Fermions at fillings 1/4, 2/5 and 4/7 of the n = 3 Landau level, with dipolar repulsion

Spin-polarized fermions on the infinite plane are confined to the n = 3 Landau level, with ν particles per flux quantum. Lengths are in magnetic lengths. Parallel dipoles stand side by side in a frozen Gaussian transverse state with oscillator length 0.2. The net contact term is tuned to zero, and the rest falls as 1/r³. The pair potential is v(r) = (4/√π) ∫₀^∞ s² exp(−s²r²) ds/(1 + 0.08s²)^(3/2). The level's form factor is F = 1 − (3/2)x + (3/8)x² − (1/48)x³, with x = k². We bound ε, the least interaction energy per particle less the uniform mean field, in this projected model.

Bounds are rounded outwards: lower ones and their terms down, and upper ones (the trial states' energies) up. Gaps and percentages come from the printed numbers.

The guiding centres Rⱼ have a structure factor s = ⟨|Σⱼ exp(ik·Rⱼ)|²⟩/N ≥ 0, averaged over angles and without the mean density's peak. Write x = k² and [f] = ∫s f exp(−x/2) dx. A particle has on average aₘ = 2ν − 2(−1)ᵐ + [Lₘ] ≥ 0 partners of relative angular momentum m, with Laguerre's Lₘ(x). The statistics make aₘ = 0 for even m. Pairs of holes can't be negative in number either, so aₘ ≥ 8 − 4/ν for odd m. With U = (1 − (3/2)x + (3/8)x² − (1/48)x³)² v̂/(4π), ε = ε₀ + [U]/2, where ε₀ = −½∫U exp(−x/2) dx = −1.01464, rounded down. Since s ≥ 0, any W ≤ U has [W] ≤ [U]. A certificate is a W whose moment the constraints bound from below. Interval arithmetic proves each inequality for all x > 0.

Those are the pair constraints. For three-fermion operators O, ⟨O†O + OO†⟩ ≥ 0 gives matrix conditions on the same unknowns. T2 is for a pair with odd m and a hole with angular momentum j about it, up to some m + j. Its diagonal is aₘ/4 + [ψ] ≥ 1, where ψ = 2(i!/(i + l)!) xˡ Lᵢ⁽ˡ⁾(x)² exp(−x/2), i = min(m, j) and l = |m − j|. T1 is for three particles, up to some total angular momentum, and starts with 3a₁ + a₃ ≥ 16 − 16/(3ν).

ν = 1/4.
W = 0.354L₀ + 0.188L₂ + 0.023L₃ + 0.181L₄ + 0.061L₅ + 0.285L₆ + 0.042L₇ = 1.134 − 3.478x + 7.11x²/2 − 8.527x³/6 + 6.231x⁴/24 − 2.653x⁵/120 + 0.579x⁶/720 − 0.042x⁷/5040 ≤ U

x | 0.5 | 0.9 | 2 | 4.4 | 7 | 10.2 | 15
U | 0.1953 | 0.0060 | 0.6323 | 0.0161 | 3.249 | 6.594 | 46.92
W | 0.1217 | 0.0050 | 0.5256 | 0.0139 | 3.054 | 6.591 | 43.53

So [W] = 1.764 − 2.268ν + 0.023a₃ + 0.061a₅ + 0.042a₇, and ε ≥ −1.01464 + 0.59850 = −0.41614.

ν = 2/5. Use T2 for m = 5 and j = 4, with ψ = (2/5)x(5 − 10x + 5x² − (5/6)x³ + (1/24)x⁴)² exp(−x/2). The optimum with pair constraints alone violates it, with a₅/4 + [ψ] = 0.575.
W = 0.29L₀ + 0.179L₂ + 0.147L₄ + 0.035L₅ + 0.265L₆ + 0.029L₇ + 0.024ψ = 0.945 − 2.914x + 5.995x²/2 − 7.253x³/6 + 5.312x⁴/24 − 2.234x⁵/120 + 0.468x⁶/720 − 0.029x⁷/5040 + 0.024ψ ≤ U

x | 0.5 | 0.9 | 2 | 4.9 | 7 | 9.9 | 15
U | 0.1953 | 0.0060 | 0.6323 | 0.0490 | 3.249 | 7.087 | 46.92
W | 0.1045 | 0.0053 | 0.4299 | 0.0484 | 3.127 | 7.077 | 46.72

So [W] = 1.658 − 1.89ν + 0.029a₅ + 0.029a₇ + 0.024(a₅/4 + [ψ] − 1), and ε ≥ −1.01464 + 0.45100 = −0.56364.

ν = 4/7. Use T2 for m = 5 and j = 4, with ψ = (2/5)x(5 − 10x + 5x² − (5/6)x³ + (1/24)x⁴)² exp(−x/2). The optimum with pair constraints alone violates it, with a₅/4 + [ψ] = 0.692.
W = 0.289L₀ + 0.178L₂ + 0.146L₄ + 0.0355L₅ + 0.265L₆ + 0.029L₇ + 0.026ψ = 0.9425 − 2.9105x + 5.993x²/2 − 7.254x³/6 + 5.3135x⁴/24 − 2.2345x⁵/120 + 0.468x⁶/720 − 0.029x⁷/5040 + 0.026ψ ≤ U

x | 0.5 | 0.9 | 2 | 4.8 | 7 | 9.8 | 15
U | 0.1953 | 0.0060 | 0.6323 | 0.0221 | 3.249 | 7.203 | 46.92
W | 0.1039 | 0.0051 | 0.4305 | 0.0184 | 3.129 | 7.182 | 46.49

So [W] ≥ 0.63385 + 0.029(a₅ − 1) + 0.029(a₇ − 1) + 0.026(a₅/4 + [ψ] − 1), and ε ≥ −1.01464 + 0.31692 = −0.69772.

Upper bounds come from Hartree–Fock states. Uniform occupation gives νε₀, and each density wave adds its direct energy less its exchange. Three crystals that converged poorly are left out.

State | ν = 1/4 | ν = 2/5 | ν = 4/7
uniform occupation | −0.2536 | −0.4058 | −0.5797
stripes | −0.3355 (period 6.9) | −0.4899 (period 7.3) | −0.6413 (period 7.3)
triangular crystal of 2-particle bubbles | −0.3510 | −0.4342 | –
triangular crystal of 3-particle bubbles | −0.3542 | −0.4811 | −0.6287 (of holes)
triangular crystal of 4-particle bubbles | −0.3182 | −0.4910 | −0.6390 (of holes)
triangular crystal of 5-particle bubbles | −0.2729 | −0.4801 | −0.6341 (of holes)
triangular Wigner crystal | – | – | −0.5952 (of holes)

Optimized lower bounds follow, first from the pair constraints up to a given m, and last with one group of them left out.

Constraints | ν = 1/4 | ν = 2/5 | ν = 4/7 | Time
s ≥ 0 alone | −1.0147 | −1.0147 | −1.0147 | –
m ≤ 1 | −1.0147 | −1.0147 | −1.0147 | 0.04 s
m ≤ 3 | −1.0147 | −1.0147 | −1.0147 | 0.04 s
m ≤ 5 | −1.0147 | −1.0147 | −1.0147 | 0.05 s
m ≤ 7 | −0.4152 | −0.5677 | −0.6998 | 0.06 s
m ≤ 11 | −0.3972 | −0.5662 | −0.6993 | 0.08 s
m ≤ 15 | −0.3969 | −0.5659 | −0.6990 | 0.1 s
m ≤ 19 | −0.3969 | −0.5659 | −0.6990 | 0.2 s
pairs and T1 to 15 | −0.3969 | −0.5455 | −0.6756 | 0.2 s
pairs and T2 to 4 | −0.3969 | −0.5657 | −0.6990 | 0.2 s
pairs and T2 to 10 | −0.3927 | −0.5371 | −0.6737 | 0.5 s
pairs and T1 to 15 and T2 to 16 | −0.3909 | −0.5332 | −0.6699 | 1.2 s
m ≤ 19 without the statistics' zeros | −0.3969 | −0.5660 | −0.6991 | –
m ≤ 19 without aₘ ≥ 0 | −0.4791 | −0.5862 | −0.6990 | –
m ≤ 19 without hole pairs | – | – | −0.7084 | –

With gaps relative to the best trial state's gain over uniform occupation:
At ν = 1/4, −0.3909 ≤ ε ≤ −0.3542 (36%); T1 and T2 close 14% of the gap that pairs leave.
At ν = 2/5, −0.5332 ≤ ε ≤ −0.4910 (50%); T1 and T2 close 44% of the gap that pairs leave.
At ν = 4/7, −0.6699 ≤ ε ≤ −0.6413 (46%); T1 and T2 close 50% of the gap that pairs leave.

The first amplitudes at the relaxations' optima are uncertified, and 0 means under 0.0005.

m | 1 | 3 | 5 | 7
pseudopotential Vₘ | 0.0949 | 0.101 | 0.127 | 0.0884
ν = 1/4: aₘ with pair constraints | 1.03 | 0 | 0 | 0
with T1 and T2 | 1.10 | 0 | 0 | 0
in the best trial state | 1.50 | 0.50 | 0.04 | 0.19
ν = 2/5: aₘ with pair constraints | 1.99 | 0.81 | 0 | 0
with T1 and T2 | 1.69 | 1.23 | 0.44 | 0.21
in the best trial state | 1.82 | 1.04 | 0.90 | 1.04
ν = 4/7: aₘ with pair constraints | 2.46 | 1.99 | 1.00 | 1.00
with T1 and T2 | 2.32 | 1.97 | 1.55 | 1.26
in the best trial state | 2.48 | 1.84 | 1.75 | 1.92